A characteristic polynomial for hard-core bosons on a cube

The bonds ⟨ij⟩ are 1–2, 1–4, 1–5, 2–3, 2–6, 3–4, 3–7, 4–8, 5–6, 5–8, 6–7, 7–8. N bosons, at most one to a site, have H = Σ [V nᵢnⱼ − t(bᵢ†bⱼ + bⱼ†bᵢ)]. Enclose the lowest eigenvalue E₀ for
  (a) N = 3; t = 2; V = −1
  (b) N = 3; t = 1; V = 8
  (c) N = 3; t = 2; V = 1
  (d) N = 3; t = 1; V = 1

Bounds are rounded outwards (lower ones down, upper ones up). Percentages come from the rounded numbers as printed.

(a) No off-diagonal element is positive, so by Perron–Frobenius some ground state is nonnegative and has every symmetry. Up to the site permutations (1 2 3 7 8 5)(4 6), (1 3)(5 7) and (1 6)(4 7), the amplitudes (with their weights) are ψ₁ on 11100000 (24), ψ₂ on 11000010 (24), ψ₃ on 10100100 (8). The weight w counts the configurations that share an amplitude. H is symmetric for the squared norm Σ wψ², and ⟨H⟩ = Σ wψ(Hψ)/Σ wψ². On the amplitudes, H acts as
  (Hψ)₁ = −6ψ₁ − 4ψ₂ − 2ψ₃
  (Hψ)₂ = −4ψ₁ − 7ψ₂ − 4ψ₃
  (Hψ)₃ = −6ψ₁ − 12ψ₂
The sums of the principal minors, size by size, are −6 − 7 = −13; 26 − 12 − 48 = −34; 180. So q(x) = det(x − H) = x³ + 13x² − 34x − 180.

Expand about a whole number just below the spectrum: q(−15 + u) = u³ − 32u² + 251u − 120. The roots u are real because H is Hermitian, and positive because the signs alternate. With cₖ the coefficient of uᵏ, Σ 1/u = −c₁/c₀ and Σ 1/u² = (c₁² − 2c₀c₂)/c₀², and each sum exceeds the term of the lowest root. Σ 1/u = 251/120 gives E₀ ≥ −14.5220 (Newton's step), and Σ 1/u² = (251² − 2·120·32)/120² gives E₀ ≥ −15 + 120/√55321 ≥ −14.4899. The quotient of the sums is a weighted mean of the roots, so E₀ ≤ −15 + 251·120/55321 ≤ −14.4555. The trial state ψ = (5, 7, 8) has Hψ = (−74, −101, −114) and ⟨H⟩ = (−8880 − 16968 − 7296)/(600 + 1176 + 512) = −4143/286 ≤ −14.4860.

Hence −14.4899 ≤ E₀ ≤ −14.4860, a gap of 0.031% of the trial energy's depth below the best unsymmetrized configuration (at −2). Numerically (uncertified) E₀ ≈ −14.48918, so the upper bound has 82% of the slack.

(b) Now
  (Hψ)₁ = 14ψ₁ − 2ψ₂ − ψ₃
  (Hψ)₂ = −2ψ₁ + 5ψ₂ − 2ψ₃
  (Hψ)₃ = −3ψ₁ − 6ψ₂
The minors add to 14 + 5 = 19; 66 − 3 − 12 = 51; −207. So q(x) = x³ − 19x² + 51x + 207.

Now q(−3 + u) = u³ − 28u² + 192u − 144. Σ 1/u = 4/3 gives E₀ ≥ −2.2500, and Σ 1/u² = (192² − 2·144·28)/144² gives E₀ ≥ −3 + 144/√28800 ≥ −2.1515. Their quotient gives E₀ ≤ −3 + 192·144/28800 ≤ −2.0400. The trial state ψ = (1, 3, 10) has Hψ = (−2, −7, −21) and ⟨H⟩ = (−48 − 504 − 1680)/(24 + 216 + 800) = −279/130 ≤ −2.1461.

Hence −2.1515 ≤ E₀ ≤ −2.1461, a gap of 0.25% of the trial energy's depth below the best unsymmetrized configuration (at 0). Numerically E₀ ≈ −2.14716, so the lower bound has 80% of the slack.

(c) Now
  (Hψ)₁ = −2ψ₁ − 4ψ₂ − 2ψ₃
  (Hψ)₂ = −4ψ₁ − 5ψ₂ − 4ψ₃
  (Hψ)₃ = −6ψ₁ − 12ψ₂
The minors add to −2 − 5 = −7; −6 − 12 − 48 = −66; −36. So q(x) = x³ + 7x² − 66x + 36.

Now q(−13 + u) = u³ − 32u² + 259u − 120. Σ 1/u = 259/120 gives E₀ ≥ −12.5367, and Σ 1/u² = (259² − 2·120·32)/120² gives E₀ ≥ −13 + 120/√59401 ≥ −12.5077. Their quotient gives E₀ ≤ −13 + 259·120/59401 ≤ −12.4767. The trial state ψ = (3, 5, 6) has Hψ = (−38, −61, −78) and ⟨H⟩ = (−2736 − 7320 − 3744)/(216 + 600 + 288) = −25/2 = −12.5.

Hence −12.5077 ≤ E₀ ≤ −12.5, a gap of 0.062% of the trial energy's depth below the best unsymmetrized configuration (at 0). Numerically E₀ ≈ −12.50713, so the upper bound has 93% of the slack.

(d) Now
  (Hψ)₁ = −2ψ₂ − ψ₃
  (Hψ)₂ = −2ψ₁ − 2ψ₂ − 2ψ₃
  (Hψ)₃ = −3ψ₁ − 6ψ₂
The minors add to −2; −4 − 3 − 12 = −19; −18. So q(x) = x³ + 2x² − 19x + 18.

Now q(−6 + u) = u³ − 16u² + 65u − 12. Σ 1/u = 65/12 gives E₀ ≥ −5.8154, and Σ 1/u² = (65² − 2·12·16)/12² gives E₀ ≥ −6 + 12/√3841 ≥ −5.8064. Their quotient gives E₀ ≤ −6 + 65·12/3841 ≤ −5.7969. The trial state ψ = (3, 5, 7) has Hψ = (−17, −30, −39) and ⟨H⟩ = (−1224 − 3600 − 2184)/(216 + 600 + 392) = −876/151 ≤ −5.8013.

Hence −5.8064 ≤ E₀ ≤ −5.8013, a gap of 0.088% of the trial energy's depth below the best unsymmetrized configuration (at 0). Numerically E₀ ≈ −5.80626, so the upper bound has 97% of the slack.